Handy–Bessis bounds for the potential 2/r + 0.25r + 0.25r⁶ (four dimensions, ℓ = 0)

A particle in four dimensions has H = ½p² + V(r), with V = 2/r + 0.25r + 0.25r⁶ and ħ = m = 1. Its angular momentum is ℓ = 0. Bound the lowest level of this sector, E₀.

Bounds, including derived ones, are rounded outwards (lower ones down, upper ones up). Widths come from the printed numbers.

The reduced radial function u obeys −0.5u″ + Uu = Eu, with U = 0.375r⁻² + 2r⁻¹ + 0.25r + 0.25r⁶, and vanishes at the origin like r^(3/2). The lowest state has no node, so μₜ = ∫rᵗ Gu dr, with G = r^(3/2), are the moments of a positive measure. For a test function Gh, (H − E)Gh = GR with
  R = −0.5h″ − 1.5r⁻¹h′ + (0.25r⁶ + 0.25r + 2r⁻¹ − E)h.
At E = E₀, ∫GRu dr = 0. Taking h = rᵗ gives
  0.25μₜ₊₆ + 0.25μₜ₊₁ − Eμₜ + 2μₜ₋₁ − 0.5t(t + 2)μₜ₋₂ = 0
With μ₀ = 1, in terms of E, μ₁, μ₋₁, μ₂, μ₃ and μ₄,
  μ₆ = 4E − μ₁ − 8μ₋₁
  μ₇ = −8 + 4Eμ₁ + 6μ₋₁ − μ₂
  μ₈ = 16 − 8μ₁ + 4Eμ₂ − μ₃
  μ₉ = 30μ₁ − 8μ₂ + 4Eμ₃ − μ₄

Their Hankel matrix must be positive, also when weighted by r⁻¹. For instance,
  μ₄μ₆ − μ₅² = 4Eμ₄ − μ₁μ₄ − 8μ₄μ₋₁ − μ₅² ≥ 0
  μ₅μ₇ − μ₆² = −16E² + 8Eμ₁ − 8μ₅ + 64Eμ₋₁ − μ₁² + 4Eμ₁μ₅ − 16μ₁μ₋₁ − μ₂μ₅ + 6μ₅μ₋₁ − 64μ₋₁² ≥ 0
Where that fails, some h has R > 0, which the integral above forbids at E₀. At E = 3.7,
  h = r² − 5r + 6.5
  h′ = 2r − 5
  h″ = 2
  R = 0.25r⁸ − 1.25r⁷ + 1.625r⁶ + 0.25r³ − 4.95r² + 22.125r − 38.05 + 20.5r⁻¹
R is positive for r > 0, with minimum 0.24 at r ≈ 1.12. As h > 0 too, the local energy E + R/h exceeds E, and E₀ > 3.7 (Barta).
At E = 5.8,
  h = r⁴ − 6.8r³ + 16r² − 14.1r + 2.6
  h′ = 4r³ − 20.4r² + 32r − 14.1
  h″ = 12r² − 40.8r + 32
  R = 0.25r¹⁰ − 1.7r⁹ + 4r⁸ − 3.525r⁷ + 0.65r⁶ + 0.25r⁵ − 7.5r⁴ + 45.44r³ − 121.925r² + 165.43r − 107.28 + 26.35r⁻¹
R is positive for r > 0, with minimum 0.084 at r ≈ 1.62. Here h changes sign at r ≈ 0.246 and 2.00. Kept only where h < 0, so that hR < 0, the test function is a trial state of energy below E, so E₀ < 5.8.
The table has the best bounds found as more moments are used, each with an exactly checked h. Diagonalization guides the search for E. The interval's width is relative to the first excitation energy in this sector, E₁ − E₀ ≈ 5.25.

moments up to | matrix size | E₀ | width | seconds
r⁶ | 4 | ≥ 2.4 | — | 0.03
r⁸ | 5 | ≥ 4.1 | — | 0.04
r¹⁰ | 6 | [4.5, 5.61] | 0.21 | 0.04
r¹² | 7 | [5.02, 5.30] | 0.053 | 0.05
r¹⁴ | 8 | [5.095, 5.156] | 0.012 | 0.06
r¹⁶ | 9 | [5.116, 5.132] | 0.0030 | 0.08
r²⁰ | 11 | [5.1243, 5.12517] | 1.7×10⁻⁴ | 0.1
r²⁴ | 13 | [5.124942, 5.124981] | 7.4×10⁻⁶ | 0.2
r²⁸ | 15 | [5.1249726, 5.12497436] | 3.4×10⁻⁷ | 0.3

With moments up to r¹²: without the matrix weighted by r⁻¹, only E₀ ≥ −0.3 is found. Any positive factor may multiply both the measure and the test function, which changes the recursion. With moments up to r¹², and factors scaled to the diagonalized state's size:

factor | E₀ | width
exp(−0.8r) | [4.90, 5.21] | 0.059
exp(−2r) | [4.96, 5.36] | 0.076
exp(−5r) | [4.6, 5.32] | 0.14
exp(−0.3r²) | [4.99, 5.160] | 0.032
exp(−r²) | [5.102, 5.22] | 0.022
exp(−2r²) | [5.06, 5.30] | 0.046

With the factor exp(−r²),
  R = −0.5h″ + (2r − 1.5r⁻¹)h′ + (0.25r⁶ − 2r² + 0.25r + 4 + 2r⁻¹ − E)h
  0.25μₜ₊₆ − 2μₜ₊₂ + 0.25μₜ₊₁ + [2(t + 2) − E]μₜ + 2μₜ₋₁ − 0.5t(t + 2)μₜ₋₂ = 0
At E = 5.09,
  h = r⁶ − 5.5r⁵ + 10.8r⁴ − 10.7r³ + 6.58r² − 0.35r + 1.35
  h′ = 6r⁵ − 27.5r⁴ + 43.2r³ − 32.1r² + 13.16r − 0.35
  h″ = 30r⁴ − 110r³ + 129.6r² − 64.2r + 13.16
  R = 0.25r¹² − 1.375r¹¹ + 2.7r¹⁰ − 2.675r⁹ − 0.355r⁸ + 11.1625r⁷ − 11.7275r⁶ − 22.905r⁵ + 23.793r⁴ + 67.658r³ − 134.6397r² + 93.429r − 28.4915 + 3.225r⁻¹
R is positive for r > 0, with minimum 0.023 at r ≈ 0.863. Also h > 0, so E₀ > 5.09.
At E = 5.26,
  h = r⁴ − 2r³ + 0.9r² − 1.5r − 0.75
  h′ = 4r³ − 6r² + 1.8r − 1.5
  h″ = 12r² − 12r + 1.8
  R = 0.25r¹⁰ − 0.5r⁹ + 0.225r⁸ − 0.375r⁷ − 2.1875r⁶ + 4.25r⁵ + 4.44r⁴ − 4.255r³ − 12.409r² + 15.5025r − 5.655 + 0.75r⁻¹
R is positive for r > 0, with minimum 0.032 at r ≈ 0.968. Here h changes sign at r ≈ 2.01, so E₀ < 5.26.

moments up to | E₀ with this factor | width | seconds
r⁶ | ≥ 3.6 | — | 0.02
r⁸ | [4.6, 6.4] | 0.34 | 0.04
r¹⁰ | [4.79, 5.23] | 0.084 | 0.04
r¹² | [5.102, 5.22] | 0.022 | 0.05
r¹⁴ | [5.113, 5.135] | 0.0042 | 0.07
r¹⁶ | [5.1216, 5.1266] | 9.5×10⁻⁴ | 0.09
r²⁰ | [5.12481, 5.125016] | 3.9×10⁻⁵ | 0.1
r²⁴ | [5.1249710, 5.124980] | 1.7×10⁻⁶ | 0.2
r²⁸ | [5.12497384, 5.12497417] | 6.3×10⁻⁸ | 0.3

Let E* be the lowest level for ℓ = 1. With test functions r^(5/2) exp(−r²) h,
  R = −0.5h″ + (2r − 2.5r⁻¹)h′ + (0.25r⁶ − 2r² + 0.25r + 6 + 2r⁻¹ − E)h
  0.25μₜ₊₆ − 2μₜ₊₂ + 0.25μₜ₊₁ + [2(t + 3) − E]μₜ + 2μₜ₋₁ − 0.5t(t + 4)μₜ₋₂ = 0
  μ₆ = −24 + 4E − μ₁ − 8μ₋₁ + 8μ₂
  μ₇ = −8 − 32μ₁ + 4Eμ₁ + 10μ₋₁ − μ₂ + 8μ₃
  μ₈ = 24 − 8μ₁ − 40μ₂ + 4Eμ₂ − μ₃ + 8μ₄
At E = 6.4,
  h = r⁴ − 6r³ + 11r² − 6.7r + 3.7
  h′ = 4r³ − 18r² + 22r − 6.7
  h″ = 12r² − 36r + 22
  R = 0.25r¹⁰ − 1.5r⁹ + 2.75r⁸ − 1.675r⁷ − 1.075r⁶ + 12.25r⁵ − 15.9r⁴ − 15.45r³ + 2.525r² + 75.205r − 80.88 + 24.15r⁻¹
R is positive for r > 0, with minimum 0.067 at r ≈ 1.37. Also h > 0, so E* > 6.4.
At E = 7,
  h = r⁴ + 20r³ − 34r² − 16r − 17
  h′ = 4r³ + 60r² − 68r − 16
  h″ = 12r² + 120r − 68
  R = 0.25r¹⁰ + 5r⁹ − 8.5r⁸ − 4r⁷ − 6.25r⁶ − 39.75r⁵ + 80r⁴ + 125.5r³ − 48r² − 298.25r + 189 + 6r⁻¹
R is positive for r > 0, with minimum 0.83 at r ≈ 0.972. Here h changes sign at r ≈ 2.07, so E* < 7.
Moments up to r²⁸ put E* in [6.71503378, 6.71503404], and E* − E₀ in [1.59005961, 1.59006020].